Testing the textbook uncertainty estimate for a Coulomb-plus-cubic potential in three dimensions

(a) A particle in three dimensions has H = −∇² + V with V = 2r³ − 10/r (ħ²/2m = 1). E₀ is its lowest energy. The kinetic energy here is at least (9/4)/⟨r²⟩. Let C be the minimum over s > 0 of F = 9/(4s²) + V(s). Prove or refute the claim E₀ ≥ C.
(b) As in (a), with V = 4r³ − 10/r.
(c) As in (a), with V = 9r³ − 10/r.

Bounds, including those on C, are rounded outwards (lower ones down, upper ones up). Gaps and percentages come from the rounded numbers as printed.

(a) The ground state has no node, so work among radial states. Here ∇²ψ = ψ″ + 2ψ′/r, with weight r².

Jensen's inequality would settle it if V were convex in r², but −10/r is concave in it. Here F = 2s³ − 10/s + 9/(4s²), and
  s²(F + 100/9) = 2s⁵ + 100s²/9 − 10s + 9/4 = (100/9)(s − 9/20)² + 2s⁵ ≥ 0
while F(1/2) = 1/4 − 20 + 9 = −43/4 = −10.75. So C is at most that, and at least −100/9 > −11.112.

The state ψ = e^(−ar) has ⟨rⁿ⁺¹⟩/⟨rⁿ⟩ = (n + 3)/(2a), and kinetic energy a². So ⟨H⟩ = a² + 15/a³ − 10a, which has a minimum near a = 5.04, and a = 5 gives E₀ ≤ 25 + 3/25 − 50 = −622/25 = −24.88. That is less than C, so the claim is false.

A valid lower bound. For real W(r), integrating ‖ψ′ + Wψ‖² by parts gives H = A†A + U, with A = d/dr + W and U = V + div W − W², where div W = W′ + 2W/r (it is enough to treat ψ that vanish near r = 0). As A†A ≥ 0, E₀ ≥ inf U, and a number lies under U if the difference can be written with no negative term. With W = br + a, U = 2r³ − b²r² − 2abr + 3b − a² + (2a − 10)/r, and inf U is largest near a = 5.00 and b = 0.0534. For W = r/20 + 5,
  div W = 3/20 + 10/r and W² = r²/400 + r/2 + 25
  U = 2r³ − r²/400 − r/2 − 497/20
  U + 499/20 = 2r³ − r²/400 − r/2 + 1/10 = 2r(r − 1/4)² + (125/128)(r − 8/25)² + 67r²/3200 ≥ 0
so E₀ ≥ −499/20 = −24.95.

So −24.950 ≤ E₀ ≤ −24.880, a gap of 0.28% of the kinetic energy (25.3). Numerically (uncertified) E₀ ≈ −24.8831. On the same scale the lower bound misses it by 0.26%, and the upper by 0.012%. C ≈ −10.9350 lies above the numerical E₀ by 55% of that scale.

(b) Jensen's inequality would settle it if V were convex in r², but −10/r is concave in it. Here F = 4s³ − 10/s + 9/(4s²), and
  s²(F + 87/8) = 4s⁵ + 87s²/8 − 10s + 9/4 = (s − 1/2)²(4s³ + 4s² + 3s + 5/6) + (289/24)(s − 7/17)² ≥ 0
while F(2/5) = 32/125 − 25 + 225/16 = −21363/2000 < −10.681. So C is at most that, and at least −87/8 = −10.875.

The state ψ = e^(−ar) has ⟨rⁿ⁺¹⟩/⟨rⁿ⟩ = (n + 3)/(2a), and kinetic energy a². So ⟨H⟩ = a² + 30/a³ − 10a, which has a minimum near a = 5.07, and a = 5 gives E₀ ≤ 25 + 6/25 − 50 = −619/25 = −24.76. That is less than C, so the claim is false.

A valid lower bound. With W = br + a, U = 4r³ − b²r² − 2abr + 3b − a² + (2a − 10)/r, and inf U is largest near a = 5.00 and b = 0.106. For W = r/8 + 5,
  div W = 3/8 + 10/r and W² = r²/64 + 5r/4 + 25
  U = 4r³ − r²/64 − 5r/4 − 197/8
  U + 1345/54 = 4r³ − r²/64 − 5r/4 + 61/216 = (r − 1/3)²(4r + 61/24) + 7r²/64 ≥ 0
so E₀ ≥ −1345/54 > −24.908.

So −24.908 ≤ E₀ ≤ −24.760, a gap of 0.58% of the kinetic energy (25.6). Numerically (uncertified) E₀ ≈ −24.7713. On the same scale the lower bound misses it by 0.53%, and the upper by 0.044%. C ≈ −10.7693 lies above the numerical E₀ by 55% of that scale.

(c) Jensen's inequality would settle it if V were convex in r², but −10/r is concave in it. Here F = 9s³ − 10/s + 9/(4s²), and
  s²(F + 52/5) = 9s⁵ + 52s²/5 − 10s + 9/4 = (s − 5/12)²(9s³ + 15s²/2 + 75s/16 + 16557/1280) + (53/768)(s − 1/4)² ≥ 0
while F(2/5) = 72/125 − 25 + 225/16 = −20723/2000 < −10.36. So C is at most that, and at least −52/5 = −10.4.

The state ψ = e^(−ar) has ⟨rⁿ⁺¹⟩/⟨rⁿ⟩ = (n + 3)/(2a), and kinetic energy a². So ⟨H⟩ = a² + 135/(2a³) − 10a, which has a minimum near a = 5.14, and a = 5 gives E₀ ≤ 25 + 27/50 − 50 = −1223/50 = −24.46. That is less than C, so the claim is false.

A valid lower bound. With W = br + a, U = 9r³ − b²r² − 2abr + 3b − a² + (2a − 10)/r, and inf U is largest near a = 5.00 and b = 0.233. For W = r/4 + 5,
  div W = 3/4 + 10/r and W² = r²/16 + 5r/2 + 25
  U = 9r³ − r²/16 − 5r/2 − 97/4
  U + 991/40 = 9r³ − r²/16 − 5r/2 + 21/40 = 9r(r − 1/3)² + (35/6)(r − 3/10)² + 5r²/48 ≥ 0
so E₀ ≥ −991/40 > −24.78.

So −24.78 ≤ E₀ ≤ −24.46, a gap of 1.2% of the kinetic energy (26.3). Numerically (uncertified) E₀ ≈ −24.509. On the same scale the lower bound misses it by 1.0%, and the upper by 0.19%. C ≈ −10.389 lies above the numerical E₀ by 54% of that scale.